Consistent marginals for a spin-½ Heisenberg strip with four sites, one triangle and two pendant spins per cell

Each cell n ∈ ℤ has spins aₙ, bₙ, cₙ and dₙ of length ½ (ħ = 1), and

H = Σₙ [aₙ·bₙ + bₙ·cₙ + bₙ·dₙ + dₙ·bₙ₊₁ + dₙ·dₙ₊₁].

Bound the ground-state energy per cell, e, by requiring a cluster's density matrix to look translation invariant.

Gaps and percentages come from the printed, rounded numbers.

On the consecutive sites a₁, b₁, c₁, d₁, a₂, b₂, c₂, d₂ (written a₁…d₂), sharing each term equally among its copies gives

K = (1/2) (a₁·b₁ + a₂·b₂ + b₁·c₁ + b₂·c₂ + b₁·d₁ + b₂·d₂) + d₁·b₂ + d₁·d₂,

whose translates add up to H. The lowest sectors of K begin at −1.818 for total spin 0 (14 multiplets), −1.8391 for 1 (28) and −1.409 for 2 (20). So e ≥ −1.8391 (bounds are verified and rounded outwards). Averaged over translations, the true state has the same reduced density matrix (marginal) on a₁…d₁ and a₂…d₂, and minimizing ⟨K⟩ under that condition raises the bound to −1.75. To see what matters, each row below requires one more operator to have the same mean on all its copies in the cluster. Each was picked for its gain and simplicity, from up to 13 tried at that step.

operator | copies' means in the previous optimal density matrix | e ≥ | part of the full gain so far
bₙ·dₙ | −0.15, 0.16 | −1.75 | 100%

The multipliers of these conditions add terms that cancel between translates. Rounded, they give the certificate

K′ = 0.5 a₁·b₁ + 0.5 a₂·b₂ + 0.5 b₁·c₁ + 0.5 b₂·c₂ + b₂·d₂ + d₁·b₂ + d₁·d₂.

The lowest sectors of K′ begin at −1.75 for total spin 0, −1.75 for 1 and −1.425 for 2. So e ≥ −1.75.

Matrix-product states of bond dimension χ give e ≤ −1.357 (χ = 2), −1.500 (χ = 4), −1.517 (χ = 8) and −1.521 (χ = 16 to 32). The best product state found has −0.875, so the correlation energy is about 0.646. The table's three lower bounds impose no condition, equal means for the terms of H, and equal marginals. The gap from the third to −1.521 is given relative to the correlation energy.

best cluster tried of each length | states | no condition | terms of H | marginals | gap | time
d₁…d₂ | 32 | −1.75 | −1.75 | −1.75 | 35% | 0.04 s
c₁…d₂ | 64 | −1.75 | −1.75 | −1.75 | 35% | 0.05 s
b₁…d₂ | 128 | −2.007 | −1.75 | −1.75 | 35% | 0.07 s
a₁…d₂ | 256 | −1.8391 | −1.75 | −1.75 | 35% | 0.1 s
d₁…d₃ | 512 | −1.596 | −1.585 | −1.580 | 9.1% | 0.09 s
c₁…d₃ | 1024 | −1.596 | −1.585 | −1.578 | 8.8% | 0.2 s
b₁…d₃ | 2048 | −1.744 | −1.585 | −1.571 | 7.7% | 0.7 s
a₁…d₃ | 4096 | −1.658 | −1.585 | −1.568 | 7.3% | 4 s

Hence −1.568 ≤ e ≤ −1.521. The lower bound comes from the marginals on a₁…d₃, by a separate certificate that is not printed. On a₁…d₃, operators outside H close 27% of the gap left at −1.585.

uncertified mean | optimum on 8 spins | on 12 | trial state
aₙ·bₙ | −0.500 | −0.486 | −0.479
bₙ·cₙ | −0.500 | −0.486 | −0.479
bₙ·dₙ | 0.000 | −0.067 | −0.089
dₙ·bₙ₊₁ | 0.000 | −0.077 | −0.089
dₙ·dₙ₊₁ | −0.750 | −0.451 | −0.386

The optimum has entropy 1.81 bits on a₁…d₂ but 2.00 on a₁…d₁, a drop that no translation-invariant state can have. On a₁…d₃ the drop is 0.034 bits.